Moment hierarchy for the spin-1/2 Heisenberg model on a bond-depleted square lattice, J = (1, 0.5, 0.4)

Spins 1/2 sit on an infinite square lattice with 1/6 of its bonds removed. Its 2D cell has three sites (A, B1, B2), and B1(1,0) is B1 shifted by (1,0) cells. Each cell's five bonds form three symmetry classes:
class 1, J₁ = 1: A–B1, A–B2 (making three-site paths)
class 2, J₂ = 0.5: A–B1(1,0), A–B2(−1,0) (making three-site paths)
class 3, J₃ = 0.4: B1–B2(−1,1) (making dimers)
H = Σ J Sᵢ·Sⱼ counts each bond once, with ħ = 1. Bound the ground-state energy per site, e.

Bounds and proved ranges are rounded outwards (lower ends down, upper ends up), and a tiny safety margin can shift even round values. Gaps and percentages come from the printed numbers.

Let c₁, c₂, c₃ be the means of ⟨S·S⟩ over each class. Then e = (2/3)c₁ + (1/3)c₂ + (2/15)c₃. Squares give a first bound. Their four-spin terms cancel by S×S = iS, and an unbonded pair is given its extreme S·S.
Let S be A's spin, and L₁ the sum over B1, B2 and L₂ the sum over B1(1,0), B2(−1,0). For U = −2.29 S − 0.5 L₁ − 0.21 L₂ + iS×(L₁ + 0.42 L₂) and V = 1.15 + S·(L₁ + 0.42 L₂),
  0 ≤ U†·U + V² = 5.255575 + 7.17 S·L₁ + 3.4986 S·L₂ + L₁² + 0.84 L₁·L₂ + 0.1764 L₂².
On average S·L₁ = 2c₁, S·L₂ = 2c₂, L₁² ≤ 2, L₁·L₂ ≤ 1 and L₂² ≤ 2, so 14.34 c₁ + 6.9972 c₂ ≥ −8.448375.
Let S be B1's spin, and L₁ the spin of A, L₂ the spin of A(−1,0) and L₃ the spin of B2(−1,1). For U = −2.11 S − 0.48 L₁ − 0.22 L₂ − 0.5 L₃ + iS×(0.96 L₁ + 0.44 L₂ + L₃) and V = 1.05 + S·(0.96 L₁ + 0.44 L₂ + L₃),
  0 ≤ U†·U + V² = 4.441575 + 6.2496 S·L₁ + 3.322 S·L₂ + 6.43 S·L₃ + 0.9216 L₁² + 0.8448 L₁·L₂ + 1.92 L₁·L₃ + 0.1936 L₂² + 0.88 L₂·L₃ + L₃².
On average S·L₁ = c₁, S·L₂ = c₂, S·L₃ = c₃, L₁² = 0.75, L₁·L₂ ≤ 0.25, L₁·L₃ ≤ 0.25, L₂² = 0.75, L₂·L₃ ≤ 0.25 and L₃² = 0.75, so 6.2496 c₁ + 3.322 c₂ + 6.43 c₃ ≥ −6.939175.
Multiplying by 0.03745 and 0.02074 and adding gives e ≥ −0.46032 + R, with the remainder R = 0.00002 c₁ + 0.00239 c₂ − 0.00003 c₃ (rounded away from zero). Since c₁ ≥ −3/4, c₂ ≥ −3/4 and c₃ ≤ 1/4, R ≥ −0.00182. So e ≥ −0.4622.

Any state bounds e from above. These repeat a unit along the given cell vectors, perhaps with commuting or disjoint gates on top, so that interval arithmetic can evaluate them on the infinite lattice.
optimized unit | repeated by | e ≤
six unentangled spins | (1,0) (1,−2) | −0.2833
six spins with 10 commuting gates exp(−iθSᶻSᶻ), one a bond, in local axes | (1,0) (1,−2) | −0.3962
two 12-site clusters | (4,0) (1,−2) | −0.3982
one 12-site cluster joined by three 4-site gates | (2,0) (1,−2) | −0.4098

The matrix ⟨P†Q⟩ over any list of operators is positive semidefinite in every state. A ground state averaged over symmetries keeps its energy, so entries can be equated under translations and 2 point operations, and many vanish or coincide by spin symmetries and time reversal. Optimizing over the remaining entries, or moments, is a semidefinite program, whose dual certificate is verified in interval arithmetic. Lists are centred on A and B1, with 1 included, and reach is the sum of an operator's sites' distances from the centre, in bonds. For example, with A, B1, B1(1,0) as sites 0 to 2, the matrix's real part, summed over components, includes
P \ Q | S₀ | S₁ | S₂ | iS₀×S₁ | iS₀×S₂
S₀ | 3/4 | c₁ | c₂ | −c₁ | −c₂
S₁ | c₁ | 3/4 | ⟨S₁·S₂⟩ | c₁ | 0
S₂ | c₂ | ⟨S₁·S₂⟩ | 3/4 | 0 | c₂
iS₀×S₁ | −c₁ | c₁ | 0 | 3/8 − (1/2)c₁ | (1/2)⟨S₁·S₂⟩
iS₀×S₂ | −c₂ | 0 | c₂ | (1/2)⟨S₁·S₂⟩ | 3/8 − (1/2)c₂

rung | operators added (how many at each centre) | moments | e ≥ | relative gap to −0.4098 | uncertified c₁, c₂, c₃ | seconds
1 | Sᵢ to reach 1 (5+4) | 10 | −0.8501 | 107% | −0.75, −0.75, −0.75 | <0.1
2 | Sᵢ to reach 4 (35+34) | 120 | −0.8501 | 107% | −0.75, −0.75, −0.75 | <0.1
3 | Sᵢ·Sⱼ on bonds to reach 3 (12+11) | 161 | −0.5767 | 41% | −0.52, −0.47, −0.55 | <0.1
4 | Sᵢ×Sⱼ on bonds to reach 5 (24+26) | 390 | −0.4383 | 7.0% | −0.46, −0.26, −0.37 | 0.1
5 | rank-2 SᵢSⱼ on bonds to reach 3 (12+11) | 390 | −0.4383 | 7.0% | −0.46, −0.26, −0.37 | 0.2
6 | products of spins two steps apart to reach 2 (36+30) | 807 | −0.4309 | 5.1% | −0.45, −0.24, −0.39 | 0.5
7 | three-spin products to reach 3 (56+44) | 1329 | −0.4275 | 4.3% | −0.44, −0.25, −0.37 | 1
8 | Sᵢ to reach 6 (71+71); Sᵢ×Sⱼ on bonds to reach 9 (68+71); products of spins two steps apart to reach 4 (102+96) | 4379 | −0.4240 | 3.5% | −0.44, −0.24, −0.35 | 32
Rank 2 is the symmetric traceless part of the tensor product, and pairs two steps apart get all three products. Three-spin products live on connected triples, as Sᵢ(Sⱼ·Sₖ) and Sᵢ·(Sⱼ×Sₖ). The levels of a two-arm star require 2c₁ ≥ −1, but rungs 1, 2 and 3 have −1.50, −1.50 and −1.04. Rung 4 has −0.92.

Starting from rung 7's −0.4275, each group of operators is either dropped or extended by one shell, and the extensions' gains were used to choose rung 8:
operators | e ≥ if dropped | next reach (how many) | moments | e ≥ if extended
Sᵢ | −0.4319 | 5 (51+51) | 1737 | −0.4268
Sᵢ·Sⱼ on bonds | −0.4275 | 5 (24+26) | 1500 | −0.4274
Sᵢ×Sⱼ on bonds | −0.4331 | 7 (48+43) | 1787 | −0.4259
rank-2 SᵢSⱼ on bonds | −0.4275 | 5 (24+26) | 1500 | −0.4275
products of spins two steps apart | −0.4284 | 4 (102+96) | 2309 | −0.4260
three-spin products | −0.4309 | 4 (64+48) | 1469 | −0.4275
Dropping Sᵢ×Sⱼ on bonds costs most, 0.0056 or 32% of that rung's gap. Adding Sᵢ·Sⱼ on bonds gained 0.2734 at first, but none of that is lost by dropping them now.

Rung 8 raises the −0.4622 worked out above to −0.4240, with a separate certificate that isn't printed. So −0.4240 ≤ e ≤ −0.4098, which is 0.1265 to 0.1407 below the unentangled state's −0.2833. Quantum Monte Carlo on 924 sites at temperature 1/40 gives an uncertified −0.4137 ± 0.0001, 73% of the way from the lower bound to the upper. Minimizing and maximizing a mean under rung 7 and e ≤ −0.4098 bounds it too.
symmetry-averaged mean | rung 8, uncertified | best trial state | proved range
c₁ | −0.443 | −0.442 | −0.492 to −0.354
c₂ | −0.245 | −0.234 | −0.364 to −0.112
c₃ | −0.351 | −0.281 | −0.495 to −0.188
S·S on A–A(1,0) (2 steps) | 0.163 | not run | 0.042 to 0.233
S·S on A–B1(1,−1) (2 steps) | 0.182 | not run | 0.064 to 0.238
S·S on A–A(0,1) (3 steps) | −0.120 | not run | −0.290 to 0.080
S·S on A–B1(−1,0) (3 steps) | −0.154 | not run | not run
S·S on A–B1(2,−1) (4 steps) | 0.148 | not run | not run

At other values of J₂, rung 7 and a state with commuting gates, its repeating unit and angles chosen afresh for each row, give these bounds, beside the rung's uncertified means:
J₂ | e ≥ | e ≤ | relative gap | c₁ | c₂ | c₃ | S·S on A–A(1,0)
−0.1 | −0.3796 | −0.3493 | 8.7% | −0.49 | 0.10 | −0.36 | −0.07
0.1 | −0.3798 | −0.3497 | 8.6% | −0.49 | −0.10 | −0.36 | 0.08
0.3 | −0.3989 | −0.3696 | 7.9% | −0.47 | −0.18 | −0.37 | 0.13
0.7 | −0.4643 | −0.4299 | 8.0% | −0.41 | −0.30 | −0.37 | 0.19
0.9 | −0.5075 | −0.4701 | 8.0% | −0.38 | −0.34 | −0.36 | 0.20
1.3 | −0.6078 | −0.5656 | 7.5% | −0.32 | −0.40 | −0.35 | 0.19